Six bosons around a charge 26 in a plasma of screening length 5/26

In atomic units and in the continuum, six bosons around a fixed nucleus have H = Σ (pᵢ²/2 − 26y(rᵢ)) + Σ y(rᵢⱼ), with y = e^(−5.2r)/r and 15 pairs. Bound the lowest energy E.

Final and intermediate bounds are rounded outwards (lower ones down, upper ones up). Gaps come from the printed bounds.

1. Hulthén's potential. The s levels of Hulthén's −26δ/(e^(δr) − 1) are −(26/k − kδ/2)₊²/2, for k = 1, 2, …. The same formula with k > ℓ bounds the others, as lowering the centrifugal 1/r² to δ²/(4 sinh²(δr/2)) keeps it solvable. With δ = 5.2 that potential lies below −26y, so without repulsion E ≥ −6·23.4²/2 ≥ −1642.7.
δ = 10.4 fits better: with x = 5.2r, y exceeds δ/(e^(δr) − 1) by 5.2e^(−x)(1/x − 1/sinh x) ≤ 5.2x·e^(−x)/6 < 5.2/16. That costs at most 8.45 a particle, and E ≥ −6·(20.8²/2 + 8.45) ≥ −1348.7.

2. Bazley's projection. That potential's ground state is (e^(−20.8r) − e^(−31.2r))/r, at −216.32, and everything else lies at least 212.94 higher. In it
⟨e^(5.2r)⟩ = (1/36.4 − 2/46.8 + 1/57.2)/(1/41.6 − 2/52 + 1/62.4) ≤ 1.386,
⟨r·e^(5.2r)⟩ = (1/36.4² − 2/46.8² + 1/57.2²)/(1/41.6 − 2/52 + 1/62.4) ≤ 0.09188.
As 1/y(r₁₂) ≤ (r₁ + r₂)e^(5.2(r₁ + r₂)), Cauchy–Schwarz makes y(r₁₂) at least 1/(2·1.386·0.09188) ≥ 3.926 times the projector on two such orbitals. With n particles in the orbital, the extra energy is at least 15·3.926 (n = 6), 10·3.926 + 212.94 (n = 5), 6·3.926 + 2·212.94 (n = 4), 3·3.926 + 3·212.94 (n = 3), 3.926 + 4·212.94 (n = 2), 5·212.94 (n = 1) or 6·212.94 (n = 0). So E ≥ −1348.7 + 15·3.926 ≥ −1289.9.

3. Trial states. In e^(−26r), ⟨y(r)⟩ = 4·26³/57.2² ≥ 21.4876. The distance u = r₁₂ has the density (8788u² + 456976u³ + 23762752u⁴/3)e^(−52u), so ⟨y(r₁₂)⟩ = 26³/(2·57.2²) + 2·26⁴/57.2³ + 4·26⁵/57.2⁴ ≤ 12.010. Hence E ≤ 6·(26²/2 − 26·21.4876) + 15·12.010 ≤ −1143.9.
In e^(−24r), ⟨y(r)⟩ = 4·24³/53.2² ≥ 19.5375 and ⟨y(r₁₂)⟩ = 24³/(2·53.2²) + 2·24⁴/53.2³ + 4·24⁵/53.2⁴ ≤ 10.826. Hence E ≤ 6·(24²/2 − 26·19.5375) + 15·10.826 ≤ −1157.4.

Result: −1289.9 ≤ E ≤ −1157.4. Relative to the trial state's total binding, 1157.4, the gaps are 41.9% (δ = 5.2), 16.5% (δ = 10.4) and 11.4% (Bazley). With one particle fewer the energy is at least −5·(216.32 + 8.45) + 10·3.926 ≥ −1084.6, so the last one is bound by at least 72.8.

Second case. Six bosons around a fixed nucleus have H = Σ (pᵢ²/2 − 26y(rᵢ)) + Σ y(rᵢⱼ), with y = e^(−9.1r)/r and 15 pairs.

1. Hulthén's potential. With δ = 9.1 that potential lies below −26y, so without repulsion E ≥ −6·21.45²/2 ≥ −1380.4.
δ = 18.2 fits better: with x = 9.1r, y exceeds δ/(e^(δr) − 1) by 9.1e^(−x)(1/x − 1/sinh x) ≤ 9.1x·e^(−x)/6 < 9.1/16. That costs at most 14.79 a particle, and E ≥ −6·(16.9²/2 + 14.79) ≥ −945.6.

2. Bazley's projection. That potential's ground state is (e^(−16.9r) − e^(−35.1r))/r, at −142.805, and everything else lies at least 142.805 higher. In it
⟨e^(9.1r)⟩ = (1/24.7 − 2/42.9 + 1/61.1)/(1/33.8 − 2/52 + 1/70.2) ≤ 1.906,
⟨r·e^(9.1r)⟩ = (1/24.7² − 2/42.9² + 1/61.1²)/(1/33.8 − 2/52 + 1/70.2) ≤ 0.1528.
As 1/y(r₁₂) ≤ (r₁ + r₂)e^(9.1(r₁ + r₂)), Cauchy–Schwarz makes y(r₁₂) at least 1/(2·1.906·0.1528) ≥ 1.716 times the projector on two such orbitals. With n particles in the orbital, the extra energy is at least 15·1.716 (n = 6), 10·1.716 + 142.805 (n = 5), 6·1.716 + 2·142.805 (n = 4), 3·1.716 + 3·142.805 (n = 3), 1.716 + 4·142.805 (n = 2), 5·142.805 (n = 1) or 6·142.805 (n = 0). So E ≥ −945.6 + 15·1.716 ≥ −919.9.

3. Trial states. In e^(−26r), ⟨y(r)⟩ = 4·26³/61.1² ≥ 18.8320. The distance u = r₁₂ has the density (8788u² + 456976u³ + 23762752u⁴/3)e^(−52u), so ⟨y(r₁₂)⟩ = 26³/(2·61.1²) + 2·26⁴/61.1³ + 4·26⁵/61.1⁴ ≤ 9.7709. Hence E ≤ 6·(26²/2 − 26·18.8320) + 15·9.7709 ≤ −763.2.
In e^(−23r), ⟨y(r)⟩ = 4·23³/55.1² ≥ 16.0302 and ⟨y(r₁₂)⟩ = 23³/(2·55.1²) + 2·23⁴/55.1³ + 4·23⁵/55.1⁴ ≤ 8.1427. Hence E ≤ 6·(23²/2 − 26·16.0302) + 15·8.1427 ≤ −791.5.

Result: −919.9 ≤ E ≤ −791.5. Relative to the trial state's total binding, 791.5, the gaps are 74.4% (δ = 9.1), 19.5% (δ = 18.2) and 16.2% (Bazley). With one particle fewer the energy is at least −5·(142.805 + 14.79) + 10·1.716 ≥ −770.9, so the last one is bound by at least 20.6.

Third case. Six bosons around a fixed nucleus have H = Σ (pᵢ²/2 − 26y(rᵢ)) + Σ y(rᵢⱼ), with y = e^(−13r)/r and 15 pairs.

1. Hulthén's potential. With δ = 13 that potential lies below −26y, so without repulsion E ≥ −6·19.5²/2 = −4563/4 ≥ −1140.8.
δ = 26 fits better: with x = 13r, y exceeds δ/(e^(δr) − 1) by 13e^(−x)(1/x − 1/sinh x) ≤ 13x·e^(−x)/6 < 13/16. That costs at most 21.13 a particle, and E ≥ −6·(13²/2 + 21.13) ≥ −633.8.

2. Bazley's projection. That potential's ground state is (e^(−13r) − e^(−39r))/r, at −84.5, and everything else lies at least 84.5 higher. In it
⟨e^(13r)⟩ = (1/13 − 2/39 + 1/65)/(1/26 − 2/52 + 1/78) = 3.2,
⟨r·e^(13r)⟩ = (1/13² − 2/39² + 1/65²)/(1/26 − 2/52 + 1/78) ≤ 0.3775.
As 1/y(r₁₂) ≤ (r₁ + r₂)e^(13(r₁ + r₂)), Cauchy–Schwarz makes y(r₁₂) at least 1/(2·3.2·0.3775) ≥ 0.4139 times the projector on two such orbitals. With n particles in the orbital, the extra energy is at least 15·0.4139 (n = 6), 10·0.4139 + 84.5 (n = 5), 6·0.4139 + 2·84.5 (n = 4), 3·0.4139 + 3·84.5 (n = 3), 0.4139 + 4·84.5 (n = 2), 5·84.5 (n = 1) or 6·84.5 (n = 0). So E ≥ −633.8 + 15·0.4139 ≥ −627.6.

3. Trial states. In e^(−26r), ⟨y(r)⟩ = 4·26³/65² = 16.64. The distance u = r₁₂ has the density (8788u² + 456976u³ + 23762752u⁴/3)e^(−52u), so ⟨y(r₁₂)⟩ = 26³/(2·65²) + 2·26⁴/65³ + 4·26⁵/65⁴ = 8.0704. Hence E ≤ 6·(26²/2 − 26·16.64) + 15·8.0704 ≤ −446.7.
In e^(−21r), ⟨y(r)⟩ = 4·21³/55² ≥ 12.2459 and ⟨y(r₁₂)⟩ = 21³/(2·55²) + 2·21⁴/55³ + 4·21⁵/55⁴ ≤ 5.6539. Hence E ≤ 6·(21²/2 − 26·12.2459) + 15·5.6539 ≤ −502.5.

Result: −627.6 ≤ E ≤ −502.5. Relative to the trial state's total binding, 502.5, the gaps are 127% (δ = 13), 26.1% (δ = 26) and 24.9% (Bazley). With one particle fewer the energy is at least −5·(84.5 + 21.13) + 10·0.4139 ≥ −524.1, which doesn't prove that the last one is bound.